Ground-state bootstrap of an anharmonic well in a magnetic field

A spinless particle of unit mass and charge moves in ℝ³, with ħ = 1, in a uniform field B = 2 along z. H = ½(p − A)² + V, with A = ½B(−y, x, 0) and
  V = 0.5(x² − 1)² + 0.5y² + 0.5x²y² + 0.5z² + 0.5x²z².
Bound the ground energy E₀ on both sides.

Bounds, including those on trial energies, are rounded outwards (lower ones down, upper ones up). Widths, growth factors and percentages come from the printed numbers, and keep two significant digits.

Expanded,
  H = 0.5p_x² + 0.5p_y² + 0.5p_z² − xp_y + yp_x + 0.5x⁴ + 0.5x²y² + 0.5x²z² − 0.5x² + y² + 0.5z² + 0.5.
Means are averaged over the symmetries z → −z; (x, y) → (−x, −y); y → −y with complex conjugation. The equations of motion are
  i[H, x] = p_x + y
  i[H, y] = p_y − x
  i[H, z] = p_z
  i[H, p_x] = p_y − 2x³ − xy² − xz² + x
  i[H, p_y] = −p_x − x²y − 2y
  i[H, p_z] = −x²z − z
and stationarity gives
  O = xy: ⟨xp_y⟩ + ⟨yp_x⟩ − ⟨x²⟩ + ⟨y²⟩ = 0
  O = xp_x: ⟨p_x²⟩ + ⟨xp_y⟩ + ⟨yp_x⟩ − 2⟨x⁴⟩ − ⟨x²y²⟩ − ⟨x²z²⟩ + ⟨x²⟩ = 0
  O = yp_y: ⟨p_y²⟩ − ⟨xp_y⟩ − ⟨yp_x⟩ − ⟨x²y²⟩ − 2⟨y²⟩ = 0
  O = zp_z: ⟨p_z²⟩ − ⟨x²z²⟩ − ⟨z²⟩ = 0
No operator lowers the ground energy, so ⟨O†[H, O]⟩ ≥ 0:
  O = x − iy: −⟨xp_y⟩ + ⟨yp_x⟩ + ⟨x²⟩ + ⟨y²⟩ + 1 ≥ 0
  O = p_x + ip_y: −⟨p_x²⟩ − ⟨p_y²⟩ + 2⟨x³p_y⟩ − ⟨x²yp_x⟩ + ⟨xy²p_y⟩ + ⟨xz²p_y⟩ − ⟨xp_y⟩ − 2⟨yp_x⟩ + 3.5⟨x²⟩ + 0.5⟨y²⟩ + 0.5⟨z²⟩ + 0.5 ≥ 0
  O = p_x − ip_y: ⟨p_x²⟩ + ⟨p_y²⟩ − 2⟨x³p_y⟩ + ⟨x²yp_x⟩ − ⟨xy²p_y⟩ − ⟨xz²p_y⟩ + ⟨xp_y⟩ + 2⟨yp_x⟩ + 3.5⟨x²⟩ + 0.5⟨y²⟩ + 0.5⟨z²⟩ + 0.5 ≥ 0
  O = p_x − ix: −⟨p_x²⟩ + ⟨xp_y⟩ − ⟨yp_x⟩ − 2⟨x⁴⟩ − ⟨x²y²⟩ − ⟨x²z²⟩ + 4⟨x²⟩ + 0.5⟨y²⟩ + 0.5⟨z²⟩ ≥ 0
  O = p_z − iz: −⟨p_z²⟩ − ⟨x²z²⟩ + 0.5⟨x²⟩ − ⟨z²⟩ + 1 ≥ 0
Products of x and p are Weyl-ordered.

The lowest Landau level and V ≥ 0 give E₀ ≥ 1. With mixed moments, H equals 1.6 + 0.5x²y² + 0.5x²z² + Σ v†Gv, where the positive pivots of G's Gaussian elimination show that it is a sum of squares:
  v = (x², 1), G = [0.5, −0.5185; −0.5185, 0.573], pivots ≈ 0.50, 0.035
    v†Gv = 0.5x⁴ − 1.037x² + 0.573
  v = (p_y, ip_x, iy, x), G = [0.5, −0.422, −0.686, −0.5; −0.422, 0.5, 0.5, 0.491; −0.686, 0.5, 1, 0.648; −0.5, 0.491, 0.648, 0.537], pivots ≈ 0.50, 0.14, 0.015, 0.0039
    v†Gv = 0.5p_x² + 0.5p_y² − xp_y + yp_x + 0.537x² + y² − 1.177
  v = (ip_z, z), G = [0.5, 0.496; 0.496, 0.5], pivots ≈ 0.50, 0.0080
    v†Gv = 0.5p_z² + 0.5z² − 0.496
So E₀ ≥ 1.6.

By themselves, squares O†O with O above weight 2 add nothing, since their leading terms can't cancel. They count in the rows that impose both ⟨O†O⟩ ≥ 0 and ⟨O†[H, O]⟩ ≥ 0. The weights are 1 for x, y and z and 2 for each momentum. The table has the least and greatest ⟨H⟩ that the constraints allow, for all O up to a weight, from exactly checked semidefinite duals. The width between them is relative to E₀ − min V ≈ 2.19.

constraints | free moments | lower | upper | width | seconds
squares only | 14 | 1.64 | none | — | 0.1
both, weight 2 | 13 | 1.64 | 2.67 | 0.47 | 0.2
both, weight 3 | 34 | 2.1849 | 2.233 | 0.022 | 0.4
both, weight 4 | 71 | 2.189119 | 2.18932 | 9.2×10⁻⁵ | 2
both, weight 5 | 139 | 2.18914325 | 2.18914362 | 1.7×10⁻⁷ | 21

A trial state with 24 oscillator states a mode gives E₀ ≤ 2.18914330. With constraints left out at weight 4, each bound's distance from the opposite end of the best interval, [2.18914325, 2.18914330], grows by the factor in brackets:

restriction | lower | upper
momenta appear in no product | 2.168 (×870) | 2.40 (×1200)
no product of two momenta | 2.18889 (×10) | 2.1904 (×7.1)
no O above weight 2 mixes variables | 2.142 (×1900) | 2.45 (×1500)
⟨O†[H, O]⟩ ≥ 0 only to weight 3, stationarity kept | 2.1849 (×170) | 2.233 (×250)
⟨O†O⟩ only to weight 3 | 2.18859 (×23) | 2.1965 (×42)

With ⟨H⟩ at most the trial state's energy, the constraints bound other means, beside uncertified values.

mean of | certified at weight 4 | an optimum with squares only
L = xp_y − yp_x | [0.01872, 0.01904] | 0.45
x² + y² | [0.71602, 0.71638] | 1.30
x² − y² | [0.10797, 0.10864] | 0.77
(x² + y²)² | [0.96116, 0.96172] | not fixed

The trial states (x + iy)ᵐ exp(−(x² + y²)/4v − z²/1.68) have energies
  m = 0: 0.25/v + 529/525 + 0.71v + 2v² ≤ 2.216 at v = 0.35
  m = 1: 0.5/v + 4/525 + 1.42v + 6v² ≤ 2.638 at v = 0.31
At B = 0, weight 4 and a trial state put the ground energy in [1.796900, 1.796947], so the diamagnetic shift is in [0.3921962, 0.3922433]. Keeping the zero-field state adds B²⟨x² + y²⟩/8 ≈ 0.4495, which is 15% above the shift's upper bound. In other fields, at weight 4:

B | E₀ | ⟨xp_y − yp_x⟩
1 | [1.90439, 1.90494] | [0.0050, 0.0058]
3 | [2.57885, 2.57899] | [0.0553, 0.0563]
4 | [3.01994, 3.02044] | [0.1315, 0.1358]